An electron in a nanocrystal of cubic symmetry with 38 facets

In nm, the crystal is cut out by x ≤ 2, x + y + z ≤ 4 and 2x + y ≤ 5, with their images under every permutation and sign change of x, y and z. Bound the lowest eigenvalue λ of the continuum −∇² with hard walls, and the confinement energy 38.1λ/m meV for an effective mass of m = 0.1 electron masses.

Bounds are rounded outwards (lower ones down, upper ones up). Gaps, percentages and energies in meV come from the printed bounds.

facet | copies | corners | area | distance from (0, 0, 0) | copies×area/distance
x = 2 | 6 | (2, −1, −1), (2, 1, −1), (2, 1, 1), (2, −1, 1) | 4 | 2 | 12
x + y + z = 4 | 8 | (2, 1, 1), (5/3, 5/3, 2/3), (1, 2, 1), (2/3, 5/3, 5/3), (1, 1, 2), (5/3, 2/3, 5/3) | √3 | 4√3/3 | 6
2x + y = 5 | 24 | (2, 1, −1), (5/3, 5/3, −2/3), (5/3, 5/3, 2/3), (2, 1, 1) | 5√5/9 | √5 | 40/3

The volume is 16 + 32/3 + 200/9 = 440/9, and a ball of that volume has a lower level (Faber–Krahn), so λ ≥ 1.918. A trial state that is constant on scaled copies of the surface gives λ ≤ π²Σ(area/distance)/(3×volume) ≈ π²×31.333/(3×48.889), at most 2.109.

The section at height z or −z has the area S = 44/3 for 0 ≤ z ≤ 2/3, 12 + 8z − 6z² for 2/3 ≤ z ≤ 1, 23 − 10z + z² for 1 ≤ z ≤ 5/3 and 28 − 8z − 2z² for 5/3 ≤ z ≤ 2. By Faber–Krahn in the plane it costs at least V = (2.4048255…)²π/S, so the lowest level of −f″ + Vf is a lower bound. With each slab's least V, integrate −f″ + Vf = 1.89f downwards from f(2) = 0:

down to z | largest S | V ≥ | −f′/f
1.9 | 5.580 | 3.25 | 10.0
1.8 | 7.120 | 2.55 | 5.05
1.7 | 8.620 | 2.10 | 3.37
1.6 | 9.560 | 1.90 | 2.52
1.5 | 10.25 | 1.77 | 2.00
1.4 | 10.96 | 1.65 | 1.65
1.3 | 11.69 | 1.55 | 1.39
1.2 | 12.44 | 1.46 | 1.18
1.1 | 13.21 | 1.37 | 1.01
1 | 14.00 | 1.29 | 0.861
0.9 | 14.34 | 1.26 | 0.735
0.8 | 14.56 | 1.24 | 0.624
0.7 | 14.66 | 1.23 | 0.525
0.6 | 14.67 | 1.23 | 0.436
0.5 | 14.67 | 1.23 | 0.354
0.4 | 14.67 | 1.23 | 0.278
0.3 | 14.67 | 1.23 | 0.206
0.2 | 14.67 | 1.23 | 0.137
0.1 | 14.67 | 1.23 | 0.070
0 | 14.67 | 1.23 | 0.0038

With no node and f still growing at the middle, λ ≥ 1.89. Among states even under x → −x, y → −y and z → −z, Liu's Crouzeix–Raviart bound (11148 faces) puts the first two levels above 1.88 and 6.02. Given the second, Lehmann–Goerisch turns each Ritz upper bound into a lower one, here with polynomials on 168 tetrahedra:

degree | functions | lower | upper | gap/upper | time
2 | 223 | 1.973 | 1.992 | 0.95% | 30 ms
3 | 750 | 1.9786 | 1.9805 | 0.096% | 0.1 s
4 | 1778 | 1.97917 | 1.97972 | 0.028% | 0.2 s
6 | 6009 | 1.979370 | 1.979461 | 0.0046% | 1.5 s

With 1.979370 ≤ λ ≤ 1.979461, the energy is 754.139 to 754.175 meV, of which Faber–Krahn proves 97% and the slices 95%. The lowest level that is odd under x → −x lies in [4.0211, 4.0228], by the same method, so it is 777.86 to 778.55 meV higher.